The Neumann gap of a polyomino of 21 squares

· · · · A · ·
· · B C D E ·
· · · F G · ·
· H I J · · K
· · L M N O P
Q R S T · · ·
· · U · · · ·

With ∂ψ/∂n = 0 on the boundary of these 21 unit squares, the continuum −∇² has λ₁ = 0. Bound λ₂. Where does the comparison with a graph lose?

Bounds are rounded outwards (lower ones down, upper ones up). Widths come from the printed bounds.

Let m be the mean of ψ on a square. Over adjacent pairs, Σ(m − m′)² ≤ ∫|∇ψ|², and the variance within the squares is at most ∫|∇ψ|²/π². Adding the variances between and within them gives 1/λ₂ ≤ 1/a + 1/π², where a is the gap of the squares' graph Laplacian.

Dropping DG, LM and ST leaves a tree. Join every pair of squares by its path. By Cauchy–Schwarz, 21/a is at most the largest total length of the paths through one link.

link | smaller side | sizes | each side's summed distances to it | total length
IJ | HILQRSU | 7, 14 | 14, 36 | 7×14 + 14×14 + 7×36 = 546
FJ | ABCDEFG | 7, 14 | 12, 38 | 7×14 + 14×12 + 7×38 = 532
JM | KMNOPT | 6, 15 | 11, 40 | 6×15 + 15×11 + 6×40 = 495
IL | LQRSU | 5, 16 | 8, 51 | 5×16 + 16×8 + 5×51 = 463
CF | ABCDE | 5, 16 | 6, 53 | 5×16 + 16×6 + 5×53 = 441
LS | QRSU | 4, 17 | 4, 67 | 4×17 + 17×4 + 4×67 = 404
MN | KNOP | 4, 17 | 6, 56 | 4×17 + 17×6 + 4×56 = 394
NO | KOP | 3, 18 | 3, 73 | 3×18 + 18×3 + 3×73 = 327
CD | ADE | 3, 18 | 2, 70 | 3×18 + 18×2 + 3×70 = 300
OP | KP | 2, 19 | 1, 91 | 2×19 + 19×1 + 2×91 = 239
RS | QR | 2, 19 | 1, 85 | 2×19 + 19×1 + 2×85 = 227
KP | K | 1, 20 | 0, 110 | 20 + 110 = 130
QR | Q | 1, 20 | 0, 104 | 20 + 104 = 124
AD | A | 1, 20 | 0, 89 | 20 + 89 = 109
DE | E | 1, 20 | 0, 89 | 20 + 89 = 109
SU | U | 1, 20 | 0, 87 | 20 + 87 = 107
BC | B | 1, 20 | 0, 74 | 20 + 74 = 94
MT | T | 1, 20 | 0, 65 | 20 + 65 = 85
FG | G | 1, 20 | 0, 63 | 20 + 63 = 83
HI | H | 1, 20 | 0, 63 | 20 + 63 = 83

So a ≥ 1/26 and λ₂ ≥ 0.0383. The full Laplacian has the diagonal (1, 1, 3, 4, 1, 3, 2, 1, 3, 3, 1, 3, 4, 2, 2, 2, 1, 2, 4, 2, 1). With 0.0839 taken off it, the pivots are 0.916, 0.916, 1.82, 2.28, 0.477, 2.11, 0.060, 0.916, 1.82, −6.02, 0.916, 2.42, 3.74, 1.65, 1.31, 0.061, 0.916, 0.825, 2.21, 0.660, 0.0013. Only J's is negative, so a > 0.0839 and λ₂ ≥ 0.0831. From above, try a bilinear ψ with these corner values:

  ·   ·   ·   · −18 −18   ·   ·
  ·   · −16 −16 −17 −18 −18   ·
  ·   · −16 −14 −14 −16 −18   ·
  ·   1   1  −4  −9 −14  21  21
  ·   1   1   1   4  13  19  20
  8   8   6   5   7  13  18  20
  8   8   7   7   6   ·   ·   ·
  ·   ·   7   7   ·   ·   ·   ·

Summed from A to U, ∫|∇ψ|² = (4 + 16 + 40 + 52 + 16 + 400 + 156 + 0 + 100 + 556 + 16 + 124 + 112 + 360 + 184 + 16 + 0 + 16 + 16 + 12 + 0)/6 = 366, ∫ψ² = (11344 + 8656 + 8392 + 9532 + 11032 + 3976 + 6396 + 36 + 46 + 406 + 14770 + 442 + 706 + 3258 + 9022 + 13348 + 2304 + 1900 + 1414 + 1410 + 1764)/36 = 18359/6 and ∫ψ = −1/4. Without its mean, ψ gives λ₂ ≤ 0.120. On triangles of diameter h, Crouzeix–Raviart elements with Liu's correction, and conforming linear ones, give these lower and upper bounds:

h | edges | lower | upper | width/upper | time
1 | 145 | 0.092 | 0.122 | 25% | 7 ms
1/2 | 542 | 0.100 | 0.113 | 12% | 10 ms
1/4 | 2092 | 0.1036 | 0.1084 | 4.4% | 30 ms
1/8 | 8216 | 0.1050 | 0.1070 | 1.9% | 0.2 s (also bounding λ₃ to λ₆)

Test each step on an accurate normalized trial state, of energy 0.1060 (uncertified). Its Σ(m − m′)² is 0.08516, which is 80% of that energy. Its means carry 99.2% of the norm, and their Rayleigh quotient on the graph is 0.0858, against a ≈ 0.0839. The largest jumps in m are 0.16 at FJ, 0.11 at JM, 0.10 at NO and 0.088 at MN.